A one-dimensional cluster A₃B₂ with contact forces

The real line holds three bosons A of mass 3 and two bosons B of mass 2. H = Σpᵢ²/2mᵢ + Σgᵢⱼδ(xᵢ − xⱼ) over ten pairs (ħ = 1), where g(AA) = 1, g(AB) = −3 and g(BB) = −3. Is A₃B₂ stable, and where is the bottom E of its spectrum?

Decimal bounds, including those on the margin of stability, are rounded outwards (lower ones down, upper ones up). Percentages come from the printed bounds.

A pair of reduced mass μ has the cusp exp(−κ|x|), with κ = −μg: κ(AA) = −1 × 3/2 = −3/2, κ(AB) = 3 × 6/5 = 18/5 and κ(BB) = 3 × 1 = 3. So AB is bound at −½ × 18/5 × 3 = −27/5 and B₂ is bound at −½ × 3 × 3 = −9/2.

Hall–Post: the internal kinetic energy is the sum of the pairs' relative ones with weights (mᵢ + mⱼ)/13, and each weight divides that pair's energy. Dropping the AA repulsion leaves E ≥ −6 × (27/5)/(5/13) − (9/2)/(4/13) = −19773/200 = −98.8650.

Barta: E is at least the least Hψ/ψ of any positive ψ. The product ψ of the ten cusps cancels every δ, and decays in each gap at the rate a = Σκ of the pairs spanning it. With vᵢ = −∂ᵢ ln ψ/mᵢ, the six orderings up to reflection have
ordering | a | v | Hψ/ψ = −Σ½mv² | probability
AAABB | 21/5, 57/5, 108/5, 69/5 | −7/5, −12/5, −17/5, 39/10, 69/10 | −147/50 − 216/25 − 867/50 − 1521/100 − 4761/100 = −4587/50 | 0.0646
AABAB | 21/5, 57/5, 54/5, 69/5 | −7/5, −12/5, 3/10, −1, 69/10 | −147/50 − 216/25 − 9/100 − 3/2 − 4761/100 = −3039/50 | 0.1293
AABBA | 21/5, 57/5, 54/5, 21/5 | −7/5, −12/5, 3/10, 33/10, 7/5 | −147/50 − 216/25 − 9/100 − 1089/100 − 147/50 = −51/2 | 0.4247
ABAAB | 21/5, 54/5, 54/5, 69/5 | −7/5, −33/10, 0, −1, 69/10 | −147/50 − 1089/100 − 3/2 − 4761/100 = −3147/50 | 0.1364
ABABA | 21/5, 54/5, 54/5, 21/5 | −7/5, −33/10, 0, 33/10, 7/5 | −147/50 − 1089/100 − 1089/100 − 147/50 = −1383/50 | 0.2242
BAAAB | 69/5, 54/5, 54/5, 69/5 | −69/10, 1, 0, −1, 69/10 | −4761/100 − 3/2 − 3/2 − 4761/100 = −4911/50 | 0.0208
The least value, in BAAAB, proves E ≥ −4911/50 = −98.2200. The probabilities go as 1/Πa, halved for ABABA and BAAAB with no separate mirror image, and averaging with their unrounded values gives E ≤ −41.4444.

The v need not be a gradient. Squaring ∂ᵢ + mᵢvᵢ proves E ≥ −max Σ½mv² whenever the separation speeds of two neighbours, before and after their exchange, add up to at least −2g: −2 for AA, 6 for AB and 6 for BB. The optimum rounds to this, with v reversed and negated in mirror images.
ordering | v | Σ½mv²
AAABB | −0.72, −1.72, −2.72, 2.36, 5.36 | 50.612
AABAB | −1.71, −2.71, −0.25, 0.67, 5.86 | 50.47775
AABBA | −2.2, −3.2, −0.17, 2.83, 3.64 | 50.5322
ABAAB | −2.76, −2.64, 0.9, −0.1, 5.56 | 50.5396
ABABA | −3.31, −2.97, 0, 2.97, 3.31 | 50.5101
BAAAB | −4.88, 1, 0, −1, 4.88 | 50.6288
In AABBA, for instance, AA has 2 × (−1) = −2, AB has 3.03 + 2.97 = 6 with ABABA, BB has 2 × 3 = 6 and BA has 0.81 + 5.19 = 6 with AABAB. Hence E ≥ −50.6288.

For an upper bound, let the rate in a gap depend freely on the two groups that it separates: a = 7.2 for A–A₂B₂, 12 for B–A₃B, 13.7 for A₂–AB₂, 13 for AB–A₂B and 19 for B₂–A₃.
ordering | probability | v | Σ½mv² | contacts Σga
AAABB | 0.1222 | −2.4, −13/6, −53/30, 3.5, 6 | 68.61 | 7.2 + 13.7 − 57 − 36 = −72.1
AABAB | 0.1786 | −2.4, −13/6, 0.35, 1/3, 6 | 51.97 | 7.2 − 41.1 − 39 − 36 = −108.9
AABBA | 0.2977 | −2.4, −13/6, 0.35, 2.9, 2.4 | 32.85 | 7.2 − 41.1 − 39 − 21.6 = −94.5
ABAAB | 0.1882 | −2.4, −2.9, 0, 1/3, 6 | 53.22 | −21.6 − 39 + 13 − 36 = −83.6
ABABA | 0.1568 | −2.4, −2.9, 0, 2.9, 2.4 | 34.10 | −21.6 − 39 − 39 − 21.6 = −121.2
BAAAB | 0.0565 | −6, −1/3, 0, 1/3, 6 | 72.33 | −36 + 13 + 13 − 36 = −46
The unrounded entries give E ≤ −46.8368, and sums of 3, 8 and 24 such functions, with identical particles told apart and then symmetrized, give −47.3423, −47.7211 and −48.0244 (5.7 s).

Against E ≤ −48.0244, relative gaps are 106% for Hall–Post, 105% for Barta and 5.2% for the unrounded v, whose bound is −50.5428 (9 ms). Dropping the AA repulsion lowers that to −60.037. Uncertified, the optimum's multipliers (and the trial state) give probability 0.219 (0.267) to AABBA, 0.204 (0.195) to AABAB and 0.200 (0.193) to ABAAB, the trial state's three likeliest orderings, while ⟨δ⟩ is 2.50 (3.07) for AA, 5.10 (4.94) for AB and 5.57 (5.43) for BB.

The same bound on the fragments gives thresholds of at least −36.1232 for A + A₂B₂, at least −20.3967 for A₂ + AB₂, at least −15.9864 for AB + A₂B, at least −15.1808 for B + A₃B and −9/2 for B₂ + A₃. So A₃B₂ is stable, by at least 11.9012, or about 25% of |E|.